The order of the levels of a one-electron model of Ga

In the continuum in three dimensions, H = −½∇² + V(r) in atomic units, with V(r) = −(1 + 30/(1 + 3(e^(1.4r) − 1)))/r. The parameters are round model values. A level's label starts with its number of radial nodes plus ℓ + 1. In what order do the bound levels come, as 31 spin-½ particles fill them, and how short a proof does each step have?

Bounds are rounded outwards (lower ones down, upper ones up), and each staircase's heights away from the curve that it bounds, sometimes with an extra margin. Gaps between levels come from the printed numbers.

At a fixed energy ε, w = √r times the radial function obeys w″ = Qw in the variable ln r, with Q = (ℓ + ½)² + 2r²(V − ε). By Sturm's theorem its zeros count the sector's levels below ε, and raising Q can only remove zeros. So a staircase above Q can prove that one level is below ε, and a staircase below Q that the next is above. The table lists consecutive levels from a validated integration, leaving out the deepest, with the running number of states. It then gives the gap to the next level, between the middles of their intervals and relative to the lower one's binding energy, a separating ε, and the fewest steps found for the two staircases, with at most 60 each and round radii.

level | E between | states | gap | ε | steps
2s | −44.96 and −44.95 | 4 | 11% | – | none found
2p | −39.92 and −39.91 | 10 | 86% | −23 | 7 + 6
3s | −5.734 and −5.733 | 12 | 29% | −4.6 | 51 + 56
3p | −4.070 and −4.069 | 18 | 73% | −2 | 13 + 7
3d | −1.116 and −1.115 | 28 | 59% | −0.8 | 24 + 25
4s | −0.4527 and −0.4526 | 30 | 56% | −0.3 | 35 + 25
4p | −0.2000 and −0.1999 | 36 | 48% | −0.13 | 18 + 28
5s | −0.1034 and −0.1033 | 38 | 33% | – | none found
5p | −0.06881 and −0.06880 | 44 | 17% | – | none found
4d | −0.05682 and −0.05681 | 54 | – | – | –
In this model the 31 particles leave five places free in 4p.

Two of these pairs of staircases are written out below. On a step of height ±k², let a be k times its length in ln r. Then y = w′/w becomes k(y + k tanh a)/(k + y tanh a) for +k², and k(y − k tan a)/(k + y tan a) for −k². A finite first step starts w at y = k, and the last step adds a zero if it's entered with y < −k. A wall is an infinitely high step, which starts w at zero or ends the count. Each row gives the radius where a step ends, its height (proved in interval arithmetic), a, the new y and the zeros so far. The proof itself uses unrounded a and y.

For 2p < −23, Q = 2.25 − 2r + 46r² − 60r/(3e^(1.4r) − 2), and a staircase above Q must give at least one zero:
r | height | a | y | zeros
0.043 | 2.26 | – | 1.503 | 0
0.078 | 0.08 | 0.1684 | 0.8217 | 0
0.115 | −1.1 | 0.4072 | 0.2761 | 0
0.26 | −1.89 | 1.121 | −1.818 | 0
0.37 | 0.5 | 0.2495 | −4.426 | 0
0.67 | 14.47 | 2.259 | 5.089 | 1
∞ | wall | – | – | 1

For 3s > −23, Q = 0.25 − 2r + 46r² − 60r/(3e^(1.4r) − 2), and a staircase below Q must give at most two zeros:
r | height | a | y | zeros
0.00275 | 0.08 | – | 0.2828 | 0
0.0082 | −0.24 | 0.5352 | −0.005698 | 0
0.016 | −0.67 | 0.5472 | −0.5065 | 0
0.031 | −1.41 | 0.7854 | −2.954 | 0
0.45 | −4.43 | 5.631 | −0.6494 | 2
∞ | 1.23 | – | k ≈ 1.109 | 2

For 3p < −2, Q = 2.25 − 2r + 4r² − 60r/(3e^(1.4r) − 2), and a staircase above Q must give at least two zeros:
r | height | a | y | zeros
0.03 | 2.26 | – | 1.503 | 0
0.05 | 0.6 | 0.3957 | 1.037 | 0
0.069 | −0.3 | 0.1764 | 0.7025 | 0
0.09 | −1.04 | 0.2710 | 0.3519 | 0
0.115 | −1.74 | 0.3233 | −0.08276 | 0
0.15 | −2.45 | 0.4159 | −0.7926 | 0
0.255 | −3.25 | 0.9566 | −8.894 | 0
0.62 | −4.68 | 1.922 | −0.2447 | 1
0.8 | −3.46 | 0.4741 | −1.286 | 1
1 | −1.65 | 0.2866 | −2.362 | 1
1.35 | 2.31 | 0.4561 | −5.087 | 1
2.4 | 18.79 | 2.494 | 5.144 | 2
∞ | wall | – | – | 2

For 3d > −2, Q = 6.25 − 2r + 4r² − 60r/(3e^(1.4r) − 2), and a staircase below Q must give no zeros:
r | height | a | y | zeros
0.12 | 1.41 | – | 1.187 | 0
0.185 | 0.13 | 0.1561 | 0.8234 | 0
0.255 | −0.69 | 0.2666 | 0.4695 | 0
0.65 | −1.3 | 1.067 | −0.9150 | 0
0.85 | −0.52 | 0.1934 | −1.406 | 0
1.2 | 0.95 | 0.3361 | −2.046 | 0
∞ | 4.5 | – | k ≈ 2.121 | 0